Choosing N-representability conditions beyond P, Q and G: three Si–H σ bonds and one Si–Si σ bond of disilane with its Si1–Si2 bond stretched to 2.60 Å

Disilane (H₆Si₂, SMILES [SiH3][SiH3], with its heavy atoms numbered from the left), with its Si1–Si2 bond stretched from 2.31 to 2.60 Å. Bond lengths in Å: Si1–H3, Si1–H4, Si2–H8 1.47. We keep 8 electrons in 8 localized RHF/6-31G orbitals, and freeze the other 26. Filled in the mean field: 1 = σ(Si1–H3), 2 = σ(Si1–H4), 3 = σ(Si2–H8), 4 = σ(Si1–Si2). Empty: 5 = σ*(Si1–Si2), 6 = σ*(Si1–H3), 7 = σ*(Si1–H4), 8 = σ*(Si2–H8).

H = Σ h_pq E_pq + ½ Σ (pq|rs)(E_pq E_rs − δ_qr E_ps), where E_pq = a_p†a_q + b_p†b_q, and a and b annihilate up and down electrons. Our bounds are for this finite model, defined by these rounded integrals, with h_pq = h_qp, (pq|rs) = (qp|rs) = (rs|pq) and all others zero. Repulsion integrals under 12 were replaced by their mean field. All energies are in millihartree.
h11 = −2472, h22 = −2445, h33 = −2188, h44 = −2420, h55 = −1963, h66 = −1855, h77 = −1846, h88 = −1572, h12 = −71, h13 = 1, h14 = −63, h15 = −75, h16 = −77, h17 = −64, h23 = 12, h24 = −63, h25 = −72, h26 = −64, h27 = −108, h28 = −15, h34 = −63, h35 = 101, h37 = −15, h38 = −19, h45 = −128, h46 = −65, h47 = −65, h48 = −65, h56 = −22, h57 = −22, h58 = 56, h67 = −37, h68 = −25, h78 = 46
(11|11) = 562, (11|22) = 275, (11|33) = 147, (11|44) = 254, (11|55) = 255, (11|66) = 495, (11|77) = 296, (11|88) = 151, (22|22) = 562, (22|33) = 133, (22|44) = 254, (22|55) = 255, (22|66) = 296, (22|77) = 495, (22|88) = 146, (33|33) = 562, (33|44) = 254, (33|55) = 255, (33|66) = 151, (33|77) = 146, (33|88) = 495, (44|44) = 425, (44|55) = 359, (44|66) = 271, (44|77) = 271, (44|88) = 271, (55|55) = 335, (55|66) = 266, (55|77) = 266, (55|88) = 266, (66|66) = 476, (66|77) = 309, (66|88) = 157, (77|77) = 476, (77|88) = 156, (88|88) = 476
(15|15) = 14, (16|16) = 125, (17|17) = 17, (25|25) = 14, (26|26) = 17, (27|27) = 125, (35|35) = 14, (38|38) = 125, (45|45) = 84, (46|46) = 16, (47|47) = 16, (48|48) = 16, (56|56) = 15, (57|57) = 15, (58|58) = 15, (67|67) = 19
(11|16) = −91, (11|26) = 32, (11|27) = 45, (11|35) = −14, (11|45) = 64, (11|46) = 33, (11|56) = 18, (11|57) = −17, (11|67) = 22, (22|16) = 45, (22|17) = 32, (22|27) = −91, (22|28) = 15, (22|35) = −13, (22|38) = 15, (22|45) = 64, (22|47) = 33, (22|56) = −17, (22|57) = 18, (22|67) = 22, (33|15) = 14, (33|25) = 13, (33|27) = 15, (33|37) = 15, (33|38) = −91, (33|45) = −64, (33|48) = 33, (33|58) = −18, (44|15) = 23, (44|16) = 39, (44|25) = 23, (44|27) = 39, (44|35) = −23, (44|38) = 39, (44|67) = −15, (55|15) = 14, (55|16) = 35, (55|25) = 14, (55|27) = 35, (55|35) = −14, (55|38) = 35, (66|16) = −78, (66|26) = 21, (66|27) = 43, (66|35) = −15, (66|38) = 13, (66|45) = 66, (66|46) = 21, (66|67) = 14, (77|16) = 43, (77|17) = 21, (77|27) = −78, (77|28) = 12, (77|35) = −15, (77|38) = 15, (77|45) = 66, (77|47) = 21, (77|67) = 14, (88|15) = 15, (88|16) = 13, (88|25) = 15, (88|27) = 15, (88|37) = 12, (88|38) = −78, (88|45) = −66, (88|48) = 21
(16|45) = 14, (17|67) = 14, (26|67) = 14, (27|45) = 14, (38|45) = −14, (46|56) = 14, (47|57) = 14, (48|58) = −14

How cheaply can we bound the energy E of the lowest singlet to within 1.5? The variational 2-RDM (two-electron reduced density matrix) lower bound, or bootstrap, is a semidefinite program. Its unknowns are the one- and two-body moments (expectation values), and it minimizes ⟨H⟩ under conditions that the true state meets. The moments that it finds, the minimizer, need not be those of any state. They can be taken real, and averaged over spin rotations. We start with the sum rules ⟨N⟩ = 8, ⟨E_pq N⟩ = 8⟨E_pq⟩ and ⟨S²⟩ = 0, and with ⟨O†O⟩ ≥ 0 for every O that removes two electrons (the P condition), adds two (Q) or moves one (G). At each step we try further conditions, going on to larger ones, up to a limit, if none gains much. We shortlist them by their results, and from that list keep the cheapest that meets the target, or else the cheapest that gains at least three quarters as much as the best.

For orbital 1, say, n1 = E11, m1 = 2 − n1, S1 is its spin, and z1, s1 and d1 project on zero, single and double occupation. A configuration lists the number of electrons in each orbital. The upper bound comes from a truncated configuration-interaction (CI) trial state, here multireference CISD (up to two electrons moved from 22220000 or 22202000), at −11719.91. Its main configurations, with their weights rounded down, are 22220000 95.7%, 22202000 1.2%, 20220020 0.92%, 02220200 0.91%, 22020002 0.91%, 12211100 0.03%. We build several such states with the help of full CI, which is affordable here, and pick one with a small error. Full CI also guides the search, by showing how much is left to gain. Numbers are computed in floating point unless they are called proved. Proved bounds are rounded outwards. Unproved energies and gains can be off by 1 in their last digit, as we round them so that they add up. Working uses the printed numbers, an expectation value given without working uses the unrounded moments, and a 0 may be a small number rounded.

Step 1. P, Q and G give −11724.23, which leaves a gap of 4.32. We show a few of the moments, rounded, in units of 10⁻⁴. We mostly pick ones that differ a lot from the trial state's, or that a test below depends on.
moment | meaning | trial state | minimizer
m1m2 | holes in σ(Si1–H3) times holes in σ(Si1–H4) | 1 | 154
m1n6 | holes in σ(Si1–H3) times electrons in σ*(Si1–H3) | 379 | 460
m2m3 | holes in σ(Si1–H4) times holes in σ(Si2–H8) | 0 | 151
m2n6 | holes in σ(Si1–H4) times electrons in σ*(Si1–H3) | 4 | 157
n6n7 | electrons in σ*(Si1–H3) times electrons in σ*(Si1–H4) | 0 | 150
E61² | a pair from σ(Si1–H3) to σ*(Si1–H3) | −1900 | −2064
E72² | a pair from σ(Si1–H4) to σ*(Si1–H4) | −1904 | −2069
Against the trial state, the minimizer changes the terms of H that move no electrons by +8.1. Among the others, it saves most on moving a pair from σ(Si1–H4) to σ*(Si1–H4) (−2.1), then a pair from σ(Si1–H3) to σ*(Si1–H3) (−2.0), then a pair from σ(Si2–H8) to σ*(Si2–H8) (−1.3).
With K = n5 + n6 + n7 + n8 electrons excited, ⟨K(K − 1)⟩/⟨K⟩ would be 1 for double excitations alone. It is 1.03 in the trial state and 2.49 in the minimizer, whose excitations come in larger bunches.

Erdahl's T2 condition is ⟨O†O + OO†⟩ ≥ 0 for any sum O of products of a creator followed by two annihilators. The three-body terms cancel. The negative eigenvalues of the whole T2 matrix, over spin orbitals, add up to −10893 in those units, with most weight on products of the orbitals 6†45 (1%), 2†45 (1%), 4†27 (1%) and 2†16 (1%).

To find the numbered tests, we scan thousands of simple inequalities at the minimizer, and pick a few that it breaks, favouring short ones with a large estimated gain.

T2′ extends T2 by letting each of its two squares add its own single annihilators, on any of the same orbitals, to O.
(1) This tests the amplitude for moving a pair from σ*(Si1–H3) to σ*(Si1–H4) with the T2′ operators u = E76a1, v = E67a1 and w = m4a1, writing (u,v) for ⟨u†v + vu†⟩.
(u,u) = ⟨n6 − ½ m1n6 + ½ m1n7 − ½ n6n7 − 2 S6·S7⟩ = 234 − ½(460) + ½(155) − ½(150) − 2(1) = 4.5
(v,v) = ⟨n7 + ½ m1n6 − ½ m1n7 − ½ n6n7 − 2 S6·S7⟩ = 237 + ½(460) − ½(155) − ½(150) − 2(1) = 312.5
(w,w) = ⟨m4 + 2 z4⟩ = 307 + 2(148) = 603
(u,v) = ⟨E76²⟩ = 87
(u,w) = ⟨E76m4⟩ = −98
(v,w) = ⟨E76m4⟩ = −98
For O = 9u − 2v + w, (O,O) = 81(4.5) + 4(312.5) + 603 − 36(87) + 18(−98) − 4(−98) = −2286.5, which is impossible. The trial state gives 1425. Mixing in 2286.5/3711.5 ≈ 62% of the trial state would repair it, so alone it can close at most that much of the gap.

Braces limit O to some orbitals. Three sets in braces give the orbitals for each of O's three factors. Doublet or quartet limits O to that spin. We can ask that a few orbitals have a positive reduced density matrix, with only the electron numbers and spins that the other orbitals can complete. Its higher moments are new unknowns, shared with any other condition on those orbitals.
A condition's cost is its number of Lagrange multipliers: one for an equation or inequality, and r(r + 1)/2 for each spin block with r rows, which makes 6304 for P, Q and G. Its least eigenvalue is that of its matrix at the current minimizer, in the moments' units, with a row for each distinct product of operators. Its gain is the rise in the bound when we add it and solve again. A density matrix has a row for each allowed state. Higher moments are chosen to make the least eigenvalue as large as possible, even where kept conditions share them.
To search for good orbitals for a type of condition, we estimate the gains of many choices, solve with up to three of the most promising, and list the best. Other candidates may just take the orbitals of a numbered test. In all we solve with 9 conditions, and list 5.
condition | cost | least eigenvalue | gain
(1) alone | 1 | – | 0.09
T2′ on {5,6,7}†{7}{5,6,7} | 252 | −16 | 0.28
quartet T2 on {4,5,6,7} | 300 | −25 | 0.53
doublet T2 on {5,6,7}†{1,2}{5,6,7} | 666 | −24 | 0.60
density matrix of {2,5,6,7} | 945 | −1.5 | 1.23
We keep the density matrix of {2,5,6,7}, and the gap falls to 3.09.

Step 2.
moment | meaning | trial state | minimizer
m2m3 | holes in σ(Si1–H4) times holes in σ(Si2–H8) | 0 | 137
m2n8 | holes in σ(Si1–H4) times electrons in σ*(Si2–H8) | 0 | 155
n5n6 | electrons in σ*(Si1–Si2) times electrons in σ*(Si1–H3) | 9 | 126
E65² | a pair from σ*(Si1–Si2) to σ*(Si1–H3) | 42 | 108
E72² | a pair from σ(Si1–H4) to σ*(Si1–H4) | −1904 | −2020
⟨K(K − 1)⟩/⟨K⟩ is 1.94, against 1.03 in the trial state.

The negative eigenvalues of T2 add up to −6685, led by 8†45 (2%), 4†16 (2%), 4†38 (2%) and 5†38 (2%).

(2) This tests the amplitude for moving a pair from σ*(Si1–Si2) to σ*(Si1–H3) with the T2 operators u = E56a1 and v = E65a1.
(u,u) = ⟨n6 + ½ m1n5 − ½ m1n6 − ½ n5n6 − 2 S5·S6⟩ = 224 + ½(133) − ½(439) − ½(126) − 2(−1) = 10
(v,v) = ⟨n5 − ½ m1n5 + ½ m1n6 − ½ n5n6 − 2 S5·S6⟩ = 310 − ½(133) + ½(439) − ½(126) − 2(−1) = 402
(u,v) = ⟨E65²⟩ = 108
For O = 4u − v, (O,O) = 16(10) + 402 − 8(108) = −302, which is impossible. The trial state gives 280.

We solve with 10 conditions, and list 6.
condition | cost | least eigenvalue | gain
(2) with any coefficients | 3 | −18 | 0.04
T2 on {6,8} | 39 | −1.4 | 0.00
quartet T2 on {1,4,5,6} | 300 | −23 | 0.40
doublet T2 on {5,6,7}†{1,2}{5,6,7} | 666 | −13 | 0.10
density matrix of {1,4,5,6} | 945 | −0.79 | 0.56
T2′ on {1,4,5,6}†{1,4}{5,6} | 956 | −23 | 0.39
We keep the density matrix of {1,4,5,6}, and the gap falls to 2.53.

Step 3.
moment | meaning | trial state | minimizer
m2n8 | holes in σ(Si1–H4) times electrons in σ*(Si2–H8) | 0 | 129
m3n8 | holes in σ(Si2–H8) times electrons in σ*(Si2–H8) | 377 | 431
n7n8 | electrons in σ*(Si1–H4) times electrons in σ*(Si2–H8) | 0 | 116
E72² | a pair from σ(Si1–H4) to σ*(Si1–H4) | −1904 | −2022
E83² | a pair from σ(Si2–H8) to σ*(Si2–H8) | −1897 | −2001
⟨K(K − 1)⟩/⟨K⟩ is 1.71, against 1.03 in the trial state.

The negative eigenvalues of T2 add up to −4664, led by 5†38 (3%), 4†38 (3%), 3†45 (3%) and 8†45 (2%).

(3) An odd number of electrons in σ(Si1–H4), σ(Si2–H8) and σ*(Si2–H8) leaves a net spin. With Y = m2 + m3 − n8 − 1 and T = S2 + S3 − S8, Y + 2Tz is odd, so its square is at least 1, and averaging over rotations gives 3Y² + 4T² ≥ 3.
⟨Y²⟩ = ⟨1 − m2 − m3 + 3 n8 + 2 z2 + 2 z3 + 2 d8 + 2 m2m3 − 2 m2n8 − 2 m3n8⟩ = 10000 − 231 − 223 + 3(221) + 2(109) + 2(109) + 2(108) + 2(103) − 2(129) − 2(431) = 9947
⟨T²⟩ = ⟨¾ s2 + ¾ s3 + ¾ s8 + 2 S2·S3 − 2 S2·S8 − 2 S3·S8⟩ = ¾(12) + ¾(5) + ¾(5) + 2(−2) − 2(1) − 2(0) = 10.5
⟨3Y² + 4T² − 3⟩ = 3(9947) + 4(10.5) − 30000 = −117, which is impossible. The trial state gives 70. So alone it can close at most 117/187 ≈ 63% of the gap.

We solve with 11 conditions, and list 7.
condition | cost | least eigenvalue | gain
(3) alone | 1 | – | 0.02
(3) for every choice of orbitals | 168 | – | 0.02
quartet T2 on {1,4,5,6} | 300 | 0.33 | 0.00
quartet T2 on {3,4,5,8} | 300 | −24 | 0.38
T2 on {3,4,8} | 423 | −12 | 0.16
T2′ on {3,4,5,8}†{3,4}{3,4,8} | 898 | −20 | 0.41
doublet T2 on {3,4,5,8}†{3,8}{3,4,5} | 990 | −28 | 0.36
The last addition has cut the gain of quartet T2 on {1,4,5,6} from 0.40 to 0.00. We keep quartet T2 on {3,4,5,8}, and the gap falls to 2.15.

Step 4.
moment | meaning | trial state | minimizer
m2n8 | holes in σ(Si1–H4) times electrons in σ*(Si2–H8) | 0 | 136
m3n8 | holes in σ(Si2–H8) times electrons in σ*(Si2–H8) | 377 | 418
n7n8 | electrons in σ*(Si1–H4) times electrons in σ*(Si2–H8) | 0 | 111
E61² | a pair from σ(Si1–H3) to σ*(Si1–H3) | −1900 | −2003
E72² | a pair from σ(Si1–H4) to σ*(Si1–H4) | −1904 | −2024
Against the trial state, the minimizer changes the terms of H that move no electrons by +5.91. Among the others, it saves most on moving a pair from σ(Si1–H4) to σ*(Si1–H4) (−1.50), then a pair from σ(Si1–H3) to σ*(Si1–H3) (−1.29), then a pair from σ(Si2–H8) to σ*(Si2–H8) (−1.24).
⟨K(K − 1)⟩/⟨K⟩ is 1.55, against 1.03 in the trial state.

T1 is like T2, but for products of three annihilators. The negative eigenvalues of T1 add up to −864, led by 457 (9%), 238 (9%), 278 (7%) and 167 (5%). Those of T2 add up to −3431, led by 2†45 (3%), 7†38 (2%), 3†27 (2%) and 4†27 (2%).

(4) An odd number of electrons in σ(Si1–H4), σ(Si2–H8) and σ*(Si2–H8) leaves a net spin. With Y = m2 + m3 − n8 − 1 and T = S2 + S3 + S8, Y + 2Tz is odd, so 3Y² + 4T² ≥ 3.
⟨Y²⟩ = ⟨1 − m2 − m3 + 3 n8 + 2 z2 + 2 z3 + 2 d8 + 2 m2m3 − 2 m2n8 − 2 m3n8⟩ = 10000 − 232 − 221 + 3(216) + 2(110) + 2(104) + 2(104) + 2(108) − 2(136) − 2(418) = 9939
⟨T²⟩ = ⟨¾ s2 + ¾ s3 + ¾ s8 + 2 S2·S3 + 2 S2·S8 + 2 S3·S8⟩ = ¾(13) + ¾(12) + ¾(7) + 2(−3) + 2(0) + 2(−2) = 14
⟨3Y² + 4T² − 3⟩ = 3(9939) + 4(14) − 30000 = −127, which is impossible. The trial state gives 28.2.

We solve with 21 conditions, and list 12. From a long list like this one we also drop some at random, but never the best of all.
condition | cost | least eigenvalue | gain
(4) for every choice of orbitals | 56 | – | 0.02
density matrix of {2,3,8} | 105 | −1.3 | 0.04
quartet T2 on {1,2,4,7} | 300 | −12 | 0.14
T1 on {1,2,4,6,7} | 875 | −8.4 | 0.25
T2′ on {3,4,5,8}†{3,4}{3,4,8} | 898 | −1.8 | 0.06
density matrix of {1,2,4,7} | 945 | −0.37 | 0.30
T2′ on {1,2,4,5}†{2,7}{1,2,7} | 981 | −7.5 | 0.07
quartet T2 on {1,2,4,7}†{1,2,4}{2,4,5,6,7} | 1176 | −13 | 0.25
T1 on {1,2,4,6}{1,2,5,7}{1,5,6,7} | 2101 | −13 | 0.37
T1 on {1,2,4,5,6,7} | 2695 | −13 | 0.45
T2′ on {1,2,3,4,7}†{3,4}{2,5,7,8} | 5285 | −13 | 0.13
quartet T2 on {1,2,4,5,7}†{1,2,3,4,5,7}{2,3,4,5,6,7} | 5565 | −15 | 0.36
We keep T1 on {1,2,4,6}{1,2,5,7}{1,5,6,7}, and the gap falls to 1.78.

Step 5.
moment | meaning | trial state | minimizer
m1n6 | holes in σ(Si1–H3) times electrons in σ*(Si1–H3) | 379 | 412
m2m3 | holes in σ(Si1–H4) times holes in σ(Si2–H8) | 0 | 153
m2n8 | holes in σ(Si1–H4) times electrons in σ*(Si2–H8) | 0 | 153
n6n8 | electrons in σ*(Si1–H3) times electrons in σ*(Si2–H8) | 0 | 59
E72² | a pair from σ(Si1–H4) to σ*(Si1–H4) | −1904 | −2010
⟨K(K − 1)⟩/⟨K⟩ is 1.55, against 1.03 in the trial state.

The negative eigenvalues of T1 add up to −644, led by 278 (13%), 136 (11%), 238 (6%) and 458 (5%). Those of T2 add up to −2587, led by 3†27 (4%), 8†16 (3%), 8†38 (2%) and 2†45 (2%).

(5) This tests the spins and occupations of σ(Si1–H3), σ*(Si1–H3) and σ*(Si2–H8) with the T2 operators u = E81a6 and v = E86a1.
(u,u) = ⟨n6 − ½ m1n6 + ½ m1n8 − ½ n6n8 − 2 S1·S8⟩ = 214 − ½(412) + ½(20) − ½(59) − 2(0) = −11.5, which is already impossible
(v,v) = ⟨n6 − ½ m1n6 + ½ m1n8 − ½ n6n8 − 2 S6·S8⟩ = 214 − ½(412) + ½(20) − ½(59) − 2(−1) = −9.5, which is already impossible
(u,v) = ⟨−½ n6 + ¼ m1n6 − ¼ m1n8 + ¼ n6n8 − S1·S6 + S1·S8 + S6·S8⟩ = −½(214) + ¼(412) − ¼(20) + ¼(59) − (−3) + 0 + (−1) = 7.75
For O = u − v, (O,O) = −11.5 + (−9.5) − 2(7.75) = −36.5, which is impossible. The trial state gives 13.2.

We solve with 13 conditions, and list 10.
condition | cost | least eigenvalue | gain
density matrix of {1,6,8} | 105 | −0.60 | 0.02
density matrices of {1,6,8}, {2,3,7}, {3,4,8} and {3,5,8} | 420 | −1.5 | 0.16
T2 on {1,6,8} | 423 | −8.8 | 0.02
density matrix of {3,4,5,8} | 945 | −0.06 | 0.17
doublet T2 on {2,3,4,5,6}†{2,7}{2,4,5,7} | 1830 | −14 | 0.05
T1 on {1,2,4,5,6,7} | 2695 | −1.6 | 0.08
T2′ on {2,3,4}†{3,5,7}{1,2,3,4,8} | 6054 | −13 | 0.06
T2′ on {1,2,3,4,7,8}†{2,3,5,7}{3,5,7,8} | 13458 | −42 | 0.23
doublet T2 on {2,3,4,5,7,8}†{2,3,5,8}{2,4,7,8} | 14196 | −18 | 0.16
all of T1 | 15792 | −20 | 0.55
We keep all of T1, and the gap falls to 1.23.

These five additions cost 20083, and meet the target. Leaving out each addition in turn would lose 0.08, 0.02, 0.00, 0.00 and 0.55. So T1 on {1,2,4,6}{1,2,5,7}{1,5,6,7}, the costliest that the target can spare, could now be dropped, which would save 2101 and leave a gap of 1.23. For comparison, P, Q and G would leave 1.34 with all of T1 at a cost of 15792, or 0.90 with all of T2′ at a cost of 164856.

For the conditions that we kept, the Lagrange multipliers write H as a constant plus terms with nonnegative expectation values (a sum-of-squares certificate, too long to print). Rounding them and the trial state, checking in exact arithmetic and rounding the result outwards proves −11721.15 ≤ E ≤ −11719.90.
Evaluating the certificate in the trial state shows where the remaining gap is, rounded so as to add up: 0.17 in P, 0.10 in Q, 0.73 in G, 0.05 in the density matrix of {2,5,6,7}, 0.02 in the density matrix of {1,4,5,6} and 0.16 in all of T1. The other conditions have under 0.01 each. Full CI gives −11720.78, so 0.87 of the gap is the trial state's own error.